Stark shift of 2-vinylpyrimidine at 5 kV/cm

Treat 2-vinylpyrimidine (SMILES C=Cc1ncccn1), with the dihedral N–C–C–C near 0°, as a rigid rotor with principal axes a, b and c, ignoring nuclear spin and any torsion or inversion (whose tunnelling can average away a component of a real dipole). Its calculated dipole (B3LYP/def2-SVPD) is 1.62 D along the a axis and 0.6 D along the b axis. With no angular momentum about the field, a state is a function of the field's direction n = (x, y, z) in the frame (a, b, c). In GHz, with its rounded rotational constants, a coupling of 0.5034 per D·kV/cm and L = −i n×∇ on the unit sphere,

H = 5.45 L_x² + 1.67 L_y² + 1.28 L_z² − 4.08x − 1.51y.

Bound its lowest eigenvalue E, and how well 5 kV/cm orients the dipole. All claims are about this model, not about experiment.

Bounds, including derived ones and any figure marked "at least", are rounded outwards (lower ones down, upper ones up), and the field term's minimum is rounded down. Gaps and percentages come from the printed bounds.

The field term alone gives E ≥ −4.35046. To use the kinetic energy, take Barta's bound E ≥ min Hψ/ψ with ψ = exp(k·n). The linear part of this local energy is (2.95k_x − 4.08)x + (6.73k_y − 1.51)y, when k_z = 0, and the rest is −5.45(n×k)_x² − 1.67(n×k)_y² − 1.28(n×k)_z². Cancelling the linear part, with k ≈ (1.38, 0.224, 0), proves E ≥ −3.47. The better choice k = (0.84, 0.17, 0) has

Hψ/ψ ≈ −1.602x − 0.3659y − 0.037x² + 0.3656xy − 0.9032y² − 1.3359z².

Add 1.336(x² + y² + z² − 1), which is zero, and complete the squares:

1.299(x + 0.1407y − 0.6166)² + 0.4071(y − 0.1725)² + 0.000143z² − 1.842.

Done in exact fractions, this gives E ≥ −1.843.

From above, k = (1.05, 0.2, 0) has |⟨n⟩| = coth 2|k| − 1/(2|k|) = 0.560422, with |k| = 1.06888, and energy (0.560422/1.06888)(1.475·1.05² + 3.365·0.2² − 4.08·1.05 − 1.51·0.2). Hence E ≤ −1.481.

For a convergent ladder, keep the spherical harmonics up to J, and within the rest replace the field term by its minimum, about −4.35046. That lowers H and leaves only shell J + 1 coupled; higher shells lie above 1.28(J + 2)(J + 3) − 4.35046. At J = 0 the coupled levels solve E = −4.08²/[3(−1.400 − E)] − 1.51²/[3(2.380 − E)], the rest of shell 1 lies at 2.770, and the bound is the least of all these.

J | lower | Ritz (upper) | gap/|E| | time
0 | −3.3 | 0 | 221% | 4 ms
1 | −1.58 | −1.37 | 14% | 4 ms
2 | −1.4949 | −1.4913 | 0.24% | 6 ms
3 | −1.494113 | −1.494088 | 0.0017% | 6 ms
4 | −1.4941092 | −1.4941090 | 1.3×10⁻⁵% | 7 ms

So the exponentials miss E by 23% from below and 0.88% from above, and the ladder passes them at J = 1 and J = 2. Second-order perturbation theory, −(4.08²/2.95 + 1.51²/6.73)/3 = −1.994, is too low by at least 0.49. Harmonic libration about the field, with quanta 3.337 and 4.300, gives half their sum less 4.35046, or −0.532, too high by at least 0.96. Taken alone, the dipole along a gives [−1.4149, −1.4148] and the dipole along b gives [−0.11170, −0.11169]; their sum is too low by at least 0.032.

E is concave in the field, and its slope against the relative field is −√(4.08² + 1.51²)⟨cos⟩, for the angle between dipole and field. At 4.95 and 5.05 kV/cm it is at least −1.46999 and −1.51834, against at most −1.4941 midway. So (−1.46999 + 1.4941)/0.01 ≤ √(4.08² + 1.51²)⟨cos⟩ ≤ (−1.4941 + 1.51834)/0.01, and for 2-vinylpyrimidine ⟨cos⟩ lies in [0.5541, 0.5572]. The last Ritz state has ⟨n⟩ = (0.554, 0.105, 0), uncertified, for a dipole along (0.938, 0.347, 0). The next eigenvalue of this H, 2.95 above E without a field, lies in [3.479749, 3.479753] by the last row's matrices, which is 4.97385 to 4.97387 above it.

Gaps and ratios use the printed bounds unless stated. Intermediate decimals and uncertified values are each rounded from full precision. The comparisons with E use the table's best bounds, which are tighter than the worked exponentials'.